Consistent marginals for the frustrated Ising chain in a tilted field

Each site n ∈ ℤ has a spin ½, with Pauli matrices Xₙ, Yₙ, Zₙ, and

H = Σₙ [XₙXₙ₊₁ + 1.5 XₙXₙ₊₂ − 1.5 Zₙ − 0.75 Xₙ].

Bound the ground-state energy per site, e, by requiring a cluster's density matrix to look translation invariant.

Gaps and percentages come from the printed, rounded numbers, unless stated otherwise.

On sites 1…4, sharing each term equally among its copies gives

K = (1/3) (X₁X₂ + X₂X₃ + X₃X₄) + (3/4) (X₁X₃ + X₂X₄) − (3/8) (Z₁ + Z₂ + Z₃ + Z₄) − (3/16) (X₁ + X₂ + X₃ + X₄),

whose translates add up to H. The lowest of the 16 levels of K is −2.2676. So e ≥ −2.268 (bounds are verified and rounded outwards). Averaged over translations, the true state has the same reduced density matrix (marginal) on sites 1, 2, 3 and on 2, 3, 4, and minimizing ⟨K⟩ under that condition raises the bound to −2.149. To see what matters, each row below requires one more operator to have the same mean on all its copies in the cluster. Each was picked for its gain and simplicity, from up to 13 tried at that step.

operator | copies' means in the previous optimal density matrix | e ≥ | part of the full gain so far | lost if only this row is dropped (from unrounded values)
XₙXₙ₊₁ | −0.56, 0.46, −0.56 | −2.186 | 69% | 73%
YₙYₙ₊₁ | 0.09, 0.20, 0.09 | −2.160 | 91% | 18%
ZₙXₙ₊₁ | −0.03, −0.05, 0.14 | −2.156 | 94% | 0.9%
ZₙZₙ₊₁ | 0.531, 0.513, 0.532 | −2.151 | 98% | 4%
XₙZₙ₊₁ | 0.072, 0.027, 0.029 | −2.150 | 99% | 0.9%

The multipliers of these conditions add terms that cancel between translates. Rounded, they give the certificate

K′ = 0.22 X₁X₂ + 0.56 X₂X₃ + 0.22 X₃X₄ + 0.75 X₁X₃ + 0.75 X₂X₄ − 0.38 Z₁ − 0.37 Z₂ − 0.37 Z₃ − 0.38 Z₄ − 0.18 X₁ − 0.195 X₂ − 0.195 X₃ − 0.18 X₄ − 0.26 Y₁Y₂ + 0.52 Y₂Y₃ − 0.26 Y₃Y₄ − 0.02 Z₁X₂ − 0.02 Z₂X₃ + 0.04 Z₃X₄ + 0.28 Z₁Z₂ − 0.56 Z₂Z₃ + 0.28 Z₃Z₄ + 0.04 X₁Z₂ − 0.02 X₂Z₃ − 0.02 X₃Z₄.

The lowest of the 16 levels of K′ is −2.1534. So e ≥ −2.154. The last row's −2.150 uses the multipliers before rounding, and the full −2.149 uses all the conditions, in separate certificates.

Matrix-product states of bond dimension χ give e ≤ −1.923 (χ = 2), −1.974 (χ = 4), −1.976 (χ = 8) and −1.977 (χ = 16 to 32). The best product state found has −1.8920, so the correlation energy is about 0.0850. The table's three lower bounds impose no condition, equal means for the terms of H, and equal marginals. The gap from the third to −1.977 is given relative to the correlation energy.

cluster | states | no condition | terms of H | marginals | gap | time
1, 2, 3 | 8 | −2.379 | −2.189 | −2.187 | 247% | 0.4 s
1…4 | 16 | −2.268 | −2.181 | −2.149 | 202% | 0.02 s
1…5 | 32 | −2.187 | −2.065 | −2.049 | 85% | 0.04 s
1…6 | 64 | −2.155 | −2.059 | −2.034 | 67% | 0.2 s
1…7 | 128 | −2.103 | −2.026 | −2.017 | 47% | 3 s

Hence −2.017 ≤ e ≤ −1.977. The lower bound comes from the marginals on sites 1…7, by a separate certificate that is not printed. On sites 1…7, operators outside H close 18% of the gap left at −2.026.

uncertified mean | optimum on 4 spins | on 7 | trial state
XₙXₙ₊₁ | −0.012 | −0.112 | −0.088
XₙXₙ₊₂ | −0.670 | −0.508 | −0.507
Zₙ | 0.726 | 0.723 | 0.716
Xₙ | 0.056 | 0.076 | 0.075
YₙYₙ₊₁ | 0.078 | 0.104 | 0.104
ZₙXₙ₊₁ | 0.039 | 0.052 | 0.052
ZₙZₙ₊₁ | 0.536 | 0.514 | 0.518
XₙZₙ₊₁ | 0.039 | 0.052 | 0.052

The optimum has entropy under 0.01 bits on sites 1…4 but 0.57 on 1, 2, 3, a drop that no translation-invariant state can have. On 1…7 the drop is 0.49 bits.

With coefficient g on O = Xₙ, equal marginals within sites 1…6 and freshly optimized trial states with χ ≤ 16 give:

g | e ≥ | e ≤ | product state | gap | ⟨O⟩ at the optimum | in the trial state
−0.375 | −2.017 | −1.956 | −1.879 | 79% | 0.030 | 0.037
−0.75 | −2.034 | −1.977 | −1.8920 | 67% | 0.064 | 0.075
−1.125 | −2.065 | −2.012 | −1.915 | 55% | 0.103 | 0.116
−1.5 | −2.112 | −2.064 | −1.949 | 42% | 0.146 | 0.159
−2.25 | −2.256 | −2.218 | −2.071 | 26% | 0.238 | 0.252